# A lower bound for every wave function made of electron pairs in fixed orbitals: one C–C σ bond and one C–H σ bond of trans-dichloroethylene with its C2–C3 bond stretched to 1.55 Å

trans-dichloroethylene (C₂H₂Cl₂, SMILES Cl/C=C/Cl, with its heavy atoms numbered from the left), with its C2–C3 bond stretched from 1.32 to 1.55 Å. Bond lengths in Å: C2–H5 1.08. We keep 4 electrons in 4 localized RHF/6-31G orbitals, and freeze the other 44. Filled in the mean field: 1 = σ(C2–H5), 2 = σ(C2–C3). Empty: 3 = σ*(C2–C3), 4 = σ*(C2–H5). Only h_pp and the Coulomb and exchange integrals are kept, as no others matter below.

H = Σ h_pq E_pq + ½ Σ (pq|rs) (E_pq E_rs − δ_qr E_ps), where E_pq = a†_p↑ a_q↑ + a†_p↓ a_q↓. It is defined by these rounded integrals, in units of 10 millihartree, with h_pq = h_qp and (pq|rs) = (qp|rs) = (rs|pq). Any others are zero.
h11 = −225, h22 = −227, h33 = −138, h44 = −130
(11|11) = 71, (11|22) = 39, (11|33) = 41, (11|44) = 65, (22|22) = 68, (22|33) = 63, (22|44) = 39, (33|33) = 63, (33|44) = 40, (44|44) = 65
(12|12) = 1, (13|13) = 2, (14|14) = 16, (23|23) = 15, (24|24) = 2, (34|34) = 2

Proved bounds are rounded outwards, the gaps between them come from the printed numbers, and a number after “at most” is rounded up. Means, estimates and other approximate numbers below are rounded one at a time, so a list of them can miss its exact total in the last digit, and one that shows as zero may just be small.

Let E be the lowest energy of 4 electrons among states in which each of these orbitals is either empty or doubly occupied (seniority zero). They include perfect pairing, the antisymmetrized geminal power and pair coupled cluster in these orbitals, so a lower bound on E limits the expectation value of H in any of those wave functions.

## Pairs as hard-core bosons

Let b_p = a_p↓ a_p↑ and N_p = b_p†b_p, which is 0 or 1. The b of different orbitals commute, and b_p b_p† = 1 − N_p. On these states
H = Σ_p (2 h_pp + (pp|pp)) N_p + Σ_{p<q} (4 (pp|qq) − 2 K_pq) N_p N_q + Σ_{p<q} K_pq (b_p†b_q + b_q†b_p),
with K_pq = (pq|pq). Count departures from the mean-field state Φ by x_i = 1 − N_i for its filled orbitals and x_a = N_a for its empty ones. Then the first two sums are
D = −611 + 225 x1 + 232 x2 + 169 x3 + 185 x4 + 154 x1x2 − 160 x1x3 − 228 x1x4 − 222 x2x3 − 152 x2x4 + 156 x3x4

## A trial state

Moving a pair from i to a raises D by some Δ. If that were the only excitation, it would have the amplitude −t, with t = K/(Δ/2 + √(Δ²/4 + K²)), and would lower the energy by K t. These are the main ones.

| i → a | K | Δ | t | K t |
| --- | --- | --- | --- | --- |
| 1 → 3 | 2 | 234 | 0.009 | 0.02 |
| 1 → 4 | 16 | 182 | 0.0872 | 1.40 |
| 2 → 3 | 15 | 179 | 0.083 | 1.25 |
| 2 → 4 | 2 | 265 | 0.008 | 0.02 |

Tuning the amplitudes numerically for the lowest energy gives
ψ = exp(−0.01 b3†b1 − 0.09 b4†b1 − 0.08 b3†b2 − 0.01 b4†b2) Φ.
Summing exactly over its 6 configurations gives ⟨x⟩ ≈ (0.008, 0.006, 0.006, 0.008). D has the mean −608.35 and the hops −5.31, both rounded up, so E ≤ −613.66.

## A nearly linear bound on D

The squares will need a positive multiple of each x, so first get rid of most of D's products. They are large, but they are nearly those of the square of the total charge. With y_i = −x_i and y_a = x_a, the sum Σ y is zero, so we may subtract (Σ λ_p y_p)(Σ y). That takes λ_p + λ_q from the coefficient of each y_p y_q, and λ_p from that of x_p, as x² = x. If every y_p y_q had the same coefficient, taking each λ to be half of it would remove them all. In general we tune the λ numerically for the best final bound, together with the bounds on the products that remain. That tuning allows the square of any combination of the b, or of the b†, and not only the simpler squares in the next section. Tuning the λ, with general squares and nothing rounded, reaches a lower bound of about −613.69 (computed, not proved). With
λ = (81, 74, 79, 78),
D = −611 + 144 x1 + 158 x2 + 90 x3 + 107 x4 − x1x2 − 69 x1x4 − 69 x2x3 − x3x4
Drop the positive products. Bound each negative one by its own x, using x_p (1 − x_q) ≥ 0:
−x1x2 ≥ −x2, −69 x1x4 ≥ −27 x1 − 42 x4, −69 x2x3 ≥ −42 x2 − 27 x3, −x3x4 ≥ −x3
That leaves
D ≥ −611 + 117 x1 + 115 x2 + 62 x3 + 65 x4

## Squares that vanish to first order

To first order in its amplitudes, a state like ψ is annihilated by B_i = b_i† + Σ_a t_ia b_a† and by B_a = b_a + Σ_i t_ia b_i. Subtract Σ z_p B_p†B_p from H. That removes the hop between i and a exactly if t_ia = K_ia/(z_i + z_a). The squares of the B also contain z_p x_p + r_p (1 − x_p), where r_p = Σ_q z_q t_pq², which we round up, and the r are what lowers the bound. A hop c between two filled or two empty orbitals becomes a square when |c| (x_p + x_q) is added, so that is taken from the x too. The z should be as large as all this allows. Subtracting μ Σ y trades the filled orbitals' coefficients against the empty ones'. The numerically tuned value μ = −27 leaves room for
z = (89.8, 87.8, 87.8, 90.8)
B1 = b1† + (2/177.6) b3† + (16/180.6) b4†
B2 = b2† + (15/175.6) b3† + (2/178.6) b4†
B3 = b3 + (2/177.6) b1 + (15/175.6) b2
B4 = b4 + (16/180.6) b1 + (2/178.6) b2

The squares' cross terms also change the hops between two filled or two empty orbitals, to c = K_pq − Σ_s z_s t_ps t_qs. The table below adds up their unrounded sizes for each orbital, and rounds up. The c are about
0.83 for 1–2, 1.83 for 3–4

| orbital | coefficient of x, with μ | z | r | sizes of its leftover hops | what is left |
| --- | --- | --- | --- | --- | --- |
| 1 | 90 | 89.8 | 0.724 | 0.83 | 0.094 |
| 2 | 88 | 87.8 | 0.653 | 0.83 | 0.023 |
| 3 | 89 | 87.8 | 0.653 | 1.83 | 0.023 |
| 4 | 92 | 90.8 | 0.716 | 1.83 | 0.086 |

No leftover is negative. Hence E ≥ −611 − 0.724 − 0.653 − 0.653 − 0.716 = −613.746.

The lower bound is at most 0.09 below the upper bound. Evaluating each nonnegative part in ψ shows where that slack lies.

| part | slack |
| --- | --- |
| the squares for the filled orbitals | 0.00 |
| the squares for the empty orbitals | 0.00 |
| the squares for the leftover hops | 0.05 |
| the products that were dropped or bounded | 0.03 |
| the leftover terms in x, and rounding | 0.00 |
| rounding of the total and of the rows above | 0.01 |

We also tried paying for the hops 1–2 and 3–4 with squares of B_p + B_q, for an estimated gain of up to 0.058. But rounding the new amplitudes left small hops that cost about 0.017, and in all the bound rose by only about 0.029, so we stay with the simpler proof.

## Testing a natural-orbital functional

Piris's functional PNOF7 prescribes the means of x_p x_q and b_p†b_q directly, without a wave function. Pair the orbitals as 1–4 and 2–3, and let φ_p = √(⟨x_p⟩(1 − ⟨x_p⟩)). The two orbitals of a pair are excited together, with ⟨b_i†b_a⟩ = −φ_i. Orbitals of different pairs are excited independently, and yet have ⟨b_p†b_q⟩ = −φ_p φ_q. With ⟨x⟩ = 0.008 and 0.007 for the pairs, which is near its minimum, and 0 for any other orbital, its energy is about −613.75. That is very close to the proved bound, so we draw no conclusion from it.

## Result

So, rounding outwards, −613.75 ≤ E ≤ −613.66 is proved for this Hamiltonian. The window is 0.09 wide (about 0.90 millihartree), against the 2.66 by which the upper bound lies below the mean-field determinant. Diagonalizing in floating point gives E ≈ −613.67, which isn't part of the proof.

# The same method for one C–C σ bond and one C–H σ bond of trans-dichloroethylene with its C2–C3 bond stretched to 2.20 Å

trans-dichloroethylene (C₂H₂Cl₂, SMILES Cl/C=C/Cl, with its heavy atoms numbered from the left), with its C2–C3 bond stretched from 1.32 to 2.20 Å. Bond lengths in Å: C2–H5 1.08. We keep 4 electrons in 4 localized RHF/6-31G orbitals, and freeze the other 44. Filled in the mean field: 1 = σ(C2–H5), 2 = σ(C2–C3). Empty: 3 = σ*(C2–C3), 4 = σ*(C2–H5). Only h_pp and the Coulomb and exchange integrals are kept, as no others matter below.

H = Σ h_pq E_pq + ½ Σ (pq|rs) (E_pq E_rs − δ_qr E_ps), where E_pq = a†_p↑ a_q↑ + a†_p↓ a_q↓. It is defined by these rounded integrals, in units of 10 millihartree, with h_pq = h_qp and (pq|rs) = (qp|rs) = (rs|pq). Any others are zero.
h11 = −218, h22 = −172, h33 = −140, h44 = −120
(11|11) = 70, (11|22) = 34, (11|33) = 36, (11|44) = 64, (22|22) = 51, (22|33) = 50, (22|44) = 33, (33|33) = 52, (33|44) = 35, (44|44) = 64
(12|12) = 2, (13|13) = 2, (14|14) = 15, (23|23) = 16, (24|24) = 2, (34|34) = 2

Let E be the lowest energy of 4 electrons among states in which each of these orbitals is either empty or doubly occupied (seniority zero).

## Pairs as hard-core bosons

On these states
H = Σ_p (2 h_pp + (pp|pp)) N_p + Σ_{p<q} (4 (pp|qq) − 2 K_pq) N_p N_q + Σ_{p<q} K_pq (b_p†b_q + b_q†b_p),
with K_pq = (pq|pq). Count departures from the mean-field state Φ by x_i = 1 − N_i for its filled orbitals and x_a = N_a for its empty ones. Then the first two sums are
D = −527 + 234 x1 + 161 x2 + 80 x3 + 178 x4 + 132 x1x2 − 140 x1x3 − 226 x1x4 − 168 x2x3 − 128 x2x4 + 136 x3x4

## A trial state

| i → a | K | Δ | t | K t |
| --- | --- | --- | --- | --- |
| 1 → 3 | 2 | 174 | 0.011 | 0.02 |
| 1 → 4 | 15 | 186 | 0.080 | 1.20 |
| 2 → 3 | 16 | 73 | 0.2096 | 3.35 |
| 2 → 4 | 2 | 211 | 0.009 | 0.02 |

Tuning the amplitudes numerically for the lowest energy gives
ψ = exp(−0.01 b3†b1 − 0.08 b4†b1 − 0.21 b3†b2 − 0.01 b4†b2) Φ.
Summing exactly over its 6 configurations gives ⟨x⟩ ≈ (0.006, 0.042, 0.042, 0.006). D has the mean −522.697 and the hops −8.875, both rounded up, so E ≤ −531.57.

## A nearly linear bound on D

With y_i = −x_i and y_a = x_a, the sum Σ y is zero, so we may subtract (Σ λ_p y_p)(Σ y). Tuning the λ, with general squares and nothing rounded, reaches a lower bound of about −531.59 (computed, not proved). With
λ = (84, 48, 56, 80),
D = −527 + 150 x1 + 113 x2 + 24 x3 + 98 x4 − 62 x1x4 − 64 x2x3
Drop the positive products. Bound each negative one by its own x, using x_p (1 − x_q) ≥ 0:
−62 x1x4 ≥ −22 x1 − 40 x4, −64 x2x3 ≥ −41 x2 − 23 x3
That leaves
D ≥ −527 + 128 x1 + 72 x2 + x3 + 58 x4

## Squares that vanish to first order

Subtract Σ z_p B_p†B_p from H. That removes the hop between i and a exactly if t_ia = K_ia/(z_i + z_a). The numerically tuned value μ = −36 leaves room for
z = (90.8, 36, 36.9, 92.8)
B1 = b1† + (2/127.7) b3† + (15/183.6) b4†
B2 = b2† + (16/72.9) b3† + (2/128.8) b4†
B3 = b3 + (2/127.7) b1 + (16/72.9) b2
B4 = b4 + (15/183.6) b1 + (2/128.8) b2

The squares' cross terms also change the hops between two filled or two empty orbitals, to c = K_pq − Σ_s z_s t_ps t_qs. The table below adds up their unrounded sizes for each orbital, and rounds up. The c are about
1.76 for 1–2, 1.76 for 3–4

| orbital | coefficient of x, with μ | z | r | sizes of its leftover hops | what is left |
| --- | --- | --- | --- | --- | --- |
| 1 | 92 | 90.8 | 0.629 | 1.76 | 0.069 |
| 2 | 36 | 36 | 1.8 | 1.76 | 0.04 |
| 3 | 37 | 36.9 | 1.757 | 1.77 | 0.087 |
| 4 | 94 | 92.8 | 0.615 | 1.77 | 0.045 |

No leftover is negative. Hence E ≥ −527 − 0.629 − 1.8 − 1.757 − 0.615 = −531.801.

The lower bound is at most 0.24 below the upper bound.

| part | slack |
| --- | --- |
| the squares for the filled orbitals | 0.01 |
| the squares for the empty orbitals | 0.01 |
| the squares for the leftover hops | 0.19 |
| the products that were dropped or bounded | 0.01 |
| the leftover terms in x, and rounding | 0.01 |
| rounding of the total and of the rows above | 0.01 |

## Putting the other hops to work

A hop K between two filled or two empty orbitals was paid for by the plain square of b_p + b_q or its adjoint, which doesn't vanish on ψ. Use the square of B_p + B_q instead. It pays for part of the main hops as well, and should win back up to about K Σ_s (t_ps + t_qs)².

| hop | K | estimated gain |
| --- | --- | --- |
| 1–2 | 2 | 0.13 |
| 3–4 | 2 | 0.13 |

Do this for 1–2 and 3–4. So subtract Σ Z_pq B_p†B_q, where the matrix Z has z on its diagonal and these K off it, and is positive definite. The amplitudes must now solve Σ_j Z_ij t_ja + Σ_b t_ib Z_ba = K_ia, and r_p = Σ t_pq Z_qs t_sp. With μ = −35, take
z = (93.3, 38.4, 37.4, 93.3)
B1 = b1† + 0.0109 b3† + 0.0802 b4†
B2 = b2† + 0.2105 b3† + 0.0108 b4†
B3 = b3 + 0.0109 b1 + 0.2105 b2
B4 = b4 + 0.0802 b1 + 0.0108 b2

The squares' cross terms also change the hops between two filled or two empty orbitals, to c = K_pq − Z_pq − Σ t_ps Z_su t_uq. The table below adds up their unrounded sizes for each orbital, and rounds up. The c are about
−0.20 for 1–2, −0.20 for 3–4

| orbital | coefficient of x, with μ | z | r | sizes of its leftover hops | what is left |
| --- | --- | --- | --- | --- | --- |
| 1 | 93 | 93.3 | 0.609 | 0.21 | 0.099 |
| 2 | 37 | 38.4 | 1.678 | 0.21 | 0.068 |
| 3 | 36 | 37.4 | 1.722 | 0.21 | 0.112 |
| 4 | 93 | 93.3 | 0.609 | 0.21 | 0.099 |

No leftover is negative. Rounding the amplitudes leaves hops between filled and empty orbitals whose sizes add up to at most 0.02. Hence E ≥ −527 − 0.609 − 1.678 − 1.722 − 0.609 − 0.02 = −531.638.

The lower bound is at most 0.07 below the upper bound.

| part | slack |
| --- | --- |
| the squares for the filled orbitals | 0.00 |
| the squares for the empty orbitals | 0.00 |
| the squares for the leftover hops | 0.02 |
| the products that were dropped or bounded | 0.01 |
| the leftover terms in x, and rounding | 0.03 |
| rounding of the total and of the rows above | 0.01 |

## Testing a natural-orbital functional

Piris's functional PNOF7 prescribes the means of x_p x_q and b_p†b_q directly, without a wave function. Pair the orbitals as 1–4 and 2–3, and let φ_p = √(⟨x_p⟩(1 − ⟨x_p⟩)). With ⟨x⟩ = 0.008 and 0.045 for the pairs, which is near its minimum, and 0 for any other orbital, its energy is about −531.83. That is below the bound, so no paired state has these means, and some part of the proof must be negative for them.

| part | value for PNOF7 |
| --- | --- |
| the squares for the filled orbitals | −0.13 |
| the squares for the empty orbitals | −0.13 |
| the squares for the leftover hops | 0.04 |
| the products that were dropped or bounded | 0.00 |
| the leftover terms in x, and rounding | 0.04 |
| rounding of the total and of the rows above | −0.01 |

## Result

So, rounding outwards, −531.64 ≤ E ≤ −531.57 is proved for this Hamiltonian. The window is 0.07 wide (about 0.70 millihartree), against the 4.57 by which the upper bound lies below the mean-field determinant. Diagonalizing in floating point gives E ≈ −531.58, which isn't part of the proof.

# The same method for one C–C σ bond and one C–H σ bond of trans-dichloroethylene with its C2–C3 bond stretched to 3.25 Å

trans-dichloroethylene (C₂H₂Cl₂, SMILES Cl/C=C/Cl, with its heavy atoms numbered from the left), with its C2–C3 bond stretched from 1.32 to 3.25 Å. Bond lengths in Å: C2–H5 1.08. We keep 4 electrons in 4 localized RHF/6-31G orbitals, and freeze the other 44. Filled in the mean field: 1 = σ(C2–H5), 2 = σ(C2–C3). Empty: 3 = σ*(C2–C3), 4 = σ*(C2–H5). Only h_pp and the Coulomb and exchange integrals are kept, as no others matter below.

H = Σ h_pq E_pq + ½ Σ (pq|rs) (E_pq E_rs − δ_qr E_ps), where E_pq = a†_p↑ a_q↑ + a†_p↓ a_q↓. It is defined by these rounded integrals, in units of 10 millihartree, with h_pq = h_qp and (pq|rs) = (qp|rs) = (rs|pq). Any others are zero.
h11 = −210, h22 = −136, h33 = −123, h44 = −111
(11|11) = 68, (11|22) = 31, (11|33) = 31, (11|44) = 62, (22|22) = 39, (22|33) = 38, (22|44) = 30, (33|33) = 40, (33|44) = 29, (44|44) = 64
(12|12) = 3, (13|13) = 2, (14|14) = 14, (23|23) = 17, (24|24) = 3, (34|34) = 2

Let E be the lowest energy of 4 electrons among states in which each of these orbitals is either empty or doubly occupied (seniority zero).

## Pairs as hard-core bosons

On these states
H = Σ_p (2 h_pp + (pp|pp)) N_p + Σ_{p<q} (4 (pp|qq) − 2 K_pq) N_p N_q + Σ_{p<q} K_pq (b_p†b_q + b_q†b_p),
with K_pq = (pq|pq). Count departures from the mean-field state Φ by x_i = 1 − N_i for its filled orbitals and x_a = N_a for its empty ones. Then the first two sums are
D = −467 + 234 x1 + 115 x2 + 32 x3 + 176 x4 + 118 x1x2 − 120 x1x3 − 220 x1x4 − 118 x2x3 − 114 x2x4 + 112 x3x4

## A trial state

| i → a | K | Δ | t | K t |
| --- | --- | --- | --- | --- |
| 1 → 3 | 2 | 146 | 0.014 | 0.03 |
| 1 → 4 | 14 | 190 | 0.0733 | 1.03 |
| 2 → 3 | 17 | 29 | 0.461 | 7.84 |
| 2 → 4 | 3 | 177 | 0.017 | 0.05 |

Tuning the amplitudes numerically for the lowest energy gives
ψ = exp(−0.07 b4†b1 − 0.46 b3†b2 − 0.01 b4†b2) Φ.
Summing exactly over its 5 configurations gives ⟨x⟩ ≈ (0.005, 0.175, 0.175, 0.005). D has the mean −460.998 and the hops −14.889, both rounded up, so E ≤ −475.88.

## A nearly linear bound on D

With y_i = −x_i and y_a = x_a, the sum Σ y is zero, so we may subtract (Σ λ_p y_p)(Σ y). Tuning the λ, with general squares and nothing rounded, reaches a lower bound of about −475.92 (computed, not proved). With
λ = (87, 33, 33, 81),
D = −467 + 147 x1 + 82 x2 − x3 + 95 x4 − 2 x1x2 − 52 x1x4 − 52 x2x3 − 2 x3x4
Drop the positive products. Bound each negative one by its own x, using x_p (1 − x_q) ≥ 0:
−2 x1x2 ≥ −2 x1, −52 x1x4 ≥ −52 x1, −52 x2x3 ≥ −52 x3, −2 x3x4 ≥ −2 x4
That leaves
D ≥ −467 + 93 x1 + 82 x2 − 53 x3 + 93 x4

## Squares that vanish to first order

Subtract Σ z_p B_p†B_p from H. That removes the hop between i and a exactly if t_ia = K_ia/(z_i + z_a). The numerically tuned value μ = −69 leaves room for
z = (22.6, 15.3, 18.1, 160.3)
B1 = b1† + (2/40.7) b3† + (14/182.9) b4†
B2 = b2† + (17/33.4) b3† + (3/175.6) b4†
B3 = b3 + (2/40.7) b1 + (17/33.4) b2
B4 = b4 + (14/182.9) b1 + (3/175.6) b2

The squares' cross terms also change the hops between two filled or two empty orbitals, to c = K_pq − Σ_s z_s t_ps t_qs. The table below adds up their unrounded sizes for each orbital, and rounds up. The c are about
2.34 for 1–2, 1.78 for 3–4

| orbital | coefficient of x, with μ | z | r | sizes of its leftover hops | what is left |
| --- | --- | --- | --- | --- | --- |
| 1 | 24 | 22.6 | 0.983 | 2.34 | 0.043 |
| 2 | 13 | 15.3 | 4.736 | 2.34 | 0.096 |
| 3 | 16 | 18.1 | 4.019 | 1.79 | 0.129 |
| 4 | 162 | 160.3 | 0.137 | 1.79 | 0.047 |

No leftover is negative. Hence E ≥ −467 − 0.983 − 4.736 − 4.019 − 0.137 = −476.875.

The lower bound is at most 1.00 below the upper bound.

| part | slack |
| --- | --- |
| the squares for the filled orbitals | 0.08 |
| the squares for the empty orbitals | 0.09 |
| the squares for the leftover hops | 0.76 |
| the products that were dropped or bounded | 0.02 |
| the leftover terms in x, and rounding | 0.04 |
| rounding of the total and of the rows above | 0.01 |

## Putting the other hops to work

A hop K between two filled or two empty orbitals was paid for by the plain square of b_p + b_q or its adjoint, which doesn't vanish on ψ. Use the square of B_p + B_q instead.

| hop | K | estimated gain |
| --- | --- | --- |
| 1–2 | 3 | 0.96 |
| 3–4 | 2 | 0.59 |

Do this for 1–2 and 3–4. So subtract Σ Z_pq B_p†B_q, where the matrix Z has z on its diagonal and these K off it, and is positive definite. The amplitudes must now solve Σ_j Z_ij t_ja + Σ_b t_ib Z_ba = K_ia, and r_p = Σ t_pq Z_qs t_sp. With μ = −67, take
z = (26.6, 18.5, 17.8, 159.9)
B1 = b1† + 0.0101 b3† + 0.0748 b4†
B2 = b2† + 0.4669 b3† + 0.0103 b4†
B3 = b3 + 0.0101 b1 + 0.4669 b2
B4 = b4 + 0.0748 b1 + 0.0103 b2

The squares' cross terms also change the hops between two filled or two empty orbitals, to c = K_pq − Z_pq − Σ t_ps Z_su t_uq. The table below adds up their unrounded sizes for each orbital, and rounds up. The c are about
−0.28 for 1–2, −0.21 for 3–4

| orbital | coefficient of x, with μ | z | r | sizes of its leftover hops | what is left |
| --- | --- | --- | --- | --- | --- |
| 1 | 26 | 26.6 | 0.9 | 0.28 | 0.02 |
| 2 | 15 | 18.5 | 3.917 | 0.28 | 0.137 |
| 3 | 14 | 17.8 | 4.064 | 0.22 | 0.044 |
| 4 | 160 | 159.9 | 0.156 | 0.22 | 0.036 |

No leftover is negative. Rounding the amplitudes leaves hops between filled and empty orbitals whose sizes add up to at most 0.008. Hence E ≥ −467 − 0.9 − 3.917 − 4.064 − 0.156 − 0.008 = −476.045.

The lower bound is at most 0.17 below the upper bound.

| part | slack |
| --- | --- |
| the squares for the filled orbitals | 0.01 |
| the squares for the empty orbitals | 0.01 |
| the squares for the leftover hops | 0.09 |
| the products that were dropped or bounded | 0.02 |
| the leftover terms in x, and rounding | 0.04 |

## Testing a natural-orbital functional

Piris's functional PNOF7 prescribes the means of x_p x_q and b_p†b_q directly, without a wave function. Pair the orbitals as 1–4 and 2–3, and let φ_p = √(⟨x_p⟩(1 − ⟨x_p⟩)). With ⟨x⟩ = 0.009 and 0.186 for the pairs, which is near its minimum, and 0 for any other orbital, its energy is about −476.51. That is below the bound, so no paired state has these means, and some part of the proof must be negative for them.

| part | value for PNOF7 |
| --- | --- |
| the squares for the filled orbitals | −0.37 |
| the squares for the empty orbitals | −0.30 |
| the squares for the leftover hops | 0.13 |
| the products that were dropped or bounded | 0.03 |
| the leftover terms in x, and rounding | 0.04 |

## Result

So, rounding outwards, −476.05 ≤ E ≤ −475.88 is proved for this Hamiltonian. The window is 0.17 wide (about 1.7 millihartree), against the 8.88 by which the upper bound lies below the mean-field determinant. Diagonalizing in floating point gives E ≈ −475.89, which isn't part of the proof.